Boundary terms in a cluster bound for the ionic Hubbard model on the square-kagome lattice at n = 1

Spin-½ electrons move on an infinite two-dimensional lattice with sites A, B, C, D, E and F in each cell. Each cell's bonds, with the far end's cell offset in brackets, are of two types:
  α: A–B, A–C, B–D, C–D
  β: A–E, A–F, B–E, C–F, E–C(1,0), E–D(1,0), F–B(0,1), F–D(0,1)
Each site has four bonds.

  H = −Σ_bonds t T_ij + Σ_sites [U d_i + ε n_i],

with T_ij = Σ_σ (c†_iσ c_jσ + h.c.), n_i = n_i↑ + n_i↓ and d_i = n_i↑ n_i↓. Here t = 1 and U = 2; ε = 1 on A, B, C and D; ε = −1 on E and F. There is n = 1 electron per site, and e is the ground-state energy per site.

Take the cluster A00 B00 C00 E00 F00, with sites numbered 1 to 5 in that order. Sites are named by position, so B10 is site B of cell (1,0). Which equalities between the means of equivalent operators raise its lower bound on e most, starting from equal weights?

Bounds are rounded outwards (lower ones down, upper ones up). Gaps and percentages come from the printed numbers.

Averaging a ground state over the lattice's symmetries keeps its energy and gives equivalent terms equal means. The equivalent sites are A ~ B ~ C ~ D and E ~ F. So if a cluster operator h has the same total coefficient, for each type of term, as one cell of H − μ Σ n_i, then 6e − 6μ = ⟨h⟩, which is at least the lowest level λ of h over all sectors of particle number and Sᶻ. Each bound has its own best μ, and a cluster's means refer to a mixture of the lowest states of h with the right density. The cluster has the bonds α 12 13, β 14 15 24 35. Equal weights give
  h = −2(T_12 + T_13 + T_14 + T_15 + T_24 + T_35) + (8/3)(d_1 + d_2 + d_3) + 2(d_4 + d_5) + (4/3)(n_1 + n_2 + n_3) − (n_4 + n_5) − μ[(4/3)(n_1 + n_2 + n_3) + (n_4 + n_5)],
and e ≥ −1.3604 at μ ≈ 2.75. The largest sector has 100 states. Some of the means that should agree are (uncertified)
  d_1 0.119, d_2 0.142;
  n_1 0.753, n_2 0.884;
  T_14 0.804, T_24 1.030.

Upper bounds come from trial states. Uncorrelated sites, filled at random so as to minimize just the on-site terms, have energy 1/3. A Hartree–Fock state with no appreciable local spins and about equal densities on equivalent sites gives e ≤ −1.0219. Separate strips holding 11/12 of the bonds, in matrix-product states of bond dimension 120, give e ≤ −0.9680. A gap is the distance from a lower bound to −1.0219, relative to the energy 1/3 + 1.0219 ≈ 1.3552 gained over the uncorrelated sites.

If operators O₁ and O₂ are equivalent in the lattice, a multiple of O₁ − O₂ may be added to h, and the best one forces ⟨O₁⟩ = ⟨O₂⟩. Below, operators are averaged over the permutations generated by (2 3)(4 5). We write S_i for the spin at i, X_ij = Σ_σ (c†_iσ c_jσ + h.c.) n_i,−σ and R_kij = c†_k↑ c†_k↓ (c_i↓ c_j↑ + c_j↓ c_i↑) + h.c. For the five types of operator whose means disagree most, among simple ones on up to three orbitals, imposing just the most violated relation gives
  T_24 − T_14, with mean 0.226: e ≥ −1.3523;
  X_24 − X_14, with mean 0.203: e ≥ −1.3382;
  X_42 − X_41, with mean 0.181: e ≥ −1.3512;
  n_2 − n_1, with mean 0.131: e ≥ −1.3555;
  n_2 n_4 − n_1 n_4, with mean 0.118: e ≥ −1.3583.
Each step below makes such trials and keeps the best, reoptimizing all coefficients. An arrow is a translation, and ~ another symmetry.
step | O₁ | O₂ | their sites | ⟨O₁⟩, ⟨O₂⟩ before | both after | lower bound | its rise as a share of the starting gap
1 | X_24 | X_14 | B00 E00 ~ A00 E00 | 0.498, 0.295 | 0.387 | −1.3382 | 6.6%
2 | n_4 d_1 | n_4 d_2 | E00 A00 ~ E00 B00 | 0.168, 0.097 | 0.139 | −1.3317 | 1.9%
3 | X_21 | X_12 | B00 A00 ~ A00 B00 | 0.435, 0.382 | 0.414 | −1.3278 | 1.2%
4 | X_42 | X_41 | E00 B00 ~ E00 A00 | 0.705, 0.608 | 0.664 | −1.3248 | 0.9%
5 | n_2 n_4 | n_1 n_4 | B00 E00 ~ A00 E00 | 1.027, 0.977 | 1.008 | −1.3231 | 0.5%
6 | R_214 | R_124 | B00 A00 E00 ~ A00 B00 E00 | 0.219, 0.204 | 0.211 | −1.3226 | 0.1%
7 | n_1 S_2·S_4 | n_2 S_1·S_4 | A00 B00 E00 ~ B00 A00 E00 | −0.032, −0.039 | −0.036 | −1.3224 | 0.1%
8 | d_1 T_24 | d_2 T_14 | A00 B00 E00 ~ B00 A00 E00 | 0.055, 0.047 | 0.053 | −1.3222 | 0.1%
9 | n_2 T_14 | n_1 T_24 | B00 A00 E00 ~ A00 B00 E00 | 0.584, 0.574 | 0.577 | −1.3220 | 0.1%

At step 2 the largest mismatch, 0.091 between X_42 and X_41, would have gained 0.0023, against 0.0065 for the one kept. Steps 1, 2, 3, 4, 5, 6, 7, 8 and 9 bring in operators that h did not contain. Rounded to three decimals, the final certificate, at μ = 2.701, adds to h
  0.376(X_24 − X_14) + 1.466(n_4 d_1 − n_4 d_2) + 0.369(X_21 − X_12) + 0.769(X_42 − X_41) + 0.469(n_2 n_4 − n_1 n_4) + 0.457(R_214 − R_124) + 0.072(n_1 S_2·S_4 − n_2 S_1·S_4) + 0.783(d_1 T_24 − d_2 T_14) + 0.24(n_2 T_14 − n_1 T_24).
With 0, 1, 2, … electrons the lowest levels are about 0.00, −7.90, −15.66, −20.36, −24.137, −24.138, −24.138, −24.03, −23.96, −21.72, −16.41. The proved minimum gives e ≥ [−24.1381 + 2.701 × 6]/6 ≥ −1.3221. A separate certificate, not shown, has less rounded coefficients, and its own minimum over all particle numbers gives −1.3220.

Optimizing the weights of H's terms imposes 3 relations and gives −1.3357. Whole families, with P_ij = c†_i↑ c†_i↓ c_j↓ c_j↑ + h.c., Y_ij = Σ_σ (c†_iσ c_jσ + h.c.)(n_i,−σ − n_j,−σ)² and S_ij = ½ c†_i σ c_j + h.c. (σ being the Pauli matrices), add to that:
family | more relations | lower bound | share of that gap closed
+ X_ij | 3 | −1.3225 | 4.2%
+ d_i d_j | 1 | −1.3252 | 3.3%
+ n_i d_j | 3 | −1.3259 | 3.1%
+ S_i·S_j | 1 | −1.3269 | 2.8%
+ Y_ij | 1 | −1.3278 | 2.5%
+ n_k S_i·S_j | 1 | −1.3295 | 2.0%
+ n_i n_j | 1 | −1.3304 | 1.7%
+ d_k T_ij | 1 | −1.3322 | 1.1%
+ R_kij | 1 | −1.3333 | 0.8%
+ P_ij | 1 | −1.3337 | 0.6%
+ the families on up to two orbitals together | 11 | −1.3215 | 4.5%
+ the families on up to three orbitals together | 17 | −1.3214 | 4.6%
The first eight families' largest mismatches at the optimized weights are X_24 0.442 against X_14 0.375; d_1 d_4 0.028 against d_2 d_4 0.001; n_1 d_4 0.261 against n_2 d_4 0.224; S_2·S_4 −0.059 against S_1·S_4 −0.098; Y_14 0.604 against Y_24 0.522; n_1 S_2·S_4 −0.011 against n_2 S_1·S_4 −0.042; n_1 n_4 1.013 against n_2 n_4 0.975; d_1 T_24 0.049 against d_2 T_14 0.026.
The families n_k T_ij, S_k·S_ij and d_k S_i·S_j, with three relations in all, gain next to nothing alone and have no row. The last row took 0.3 s from a warm start, and the nine chosen relations reach 98% of its gain over their starting point.

The gap 0.2995 of the best bound splits among the terms of H by the difference of their uncertified means:
term | coefficient per site | mean in the bound | in the best trial state | part of the gap
d_i on A, B, C and D | 4/3 | 0.1388 | 0.1743 | 0.0473
n_i on A, B, C and D | 2/3 | 0.8320 | 0.8350 | 0.0020
d_i on E and F | 2/3 | 0.4131 | 0.4423 | 0.0195
n_i on E and F | −1/3 | 1.3359 | 1.3301 | 0.0019
T_ij on α bonds | −2/3 | 0.9887 | 0.7941 | 0.1297
T_ij on β bonds | −4/3 | 0.9241 | 0.8498 | 0.0991

Result: −1.3214 ≤ e ≤ −1.0219, a gap of 22%. The lower bound comes from adding the families on up to three orbitals together, by a separate certificate that is not shown.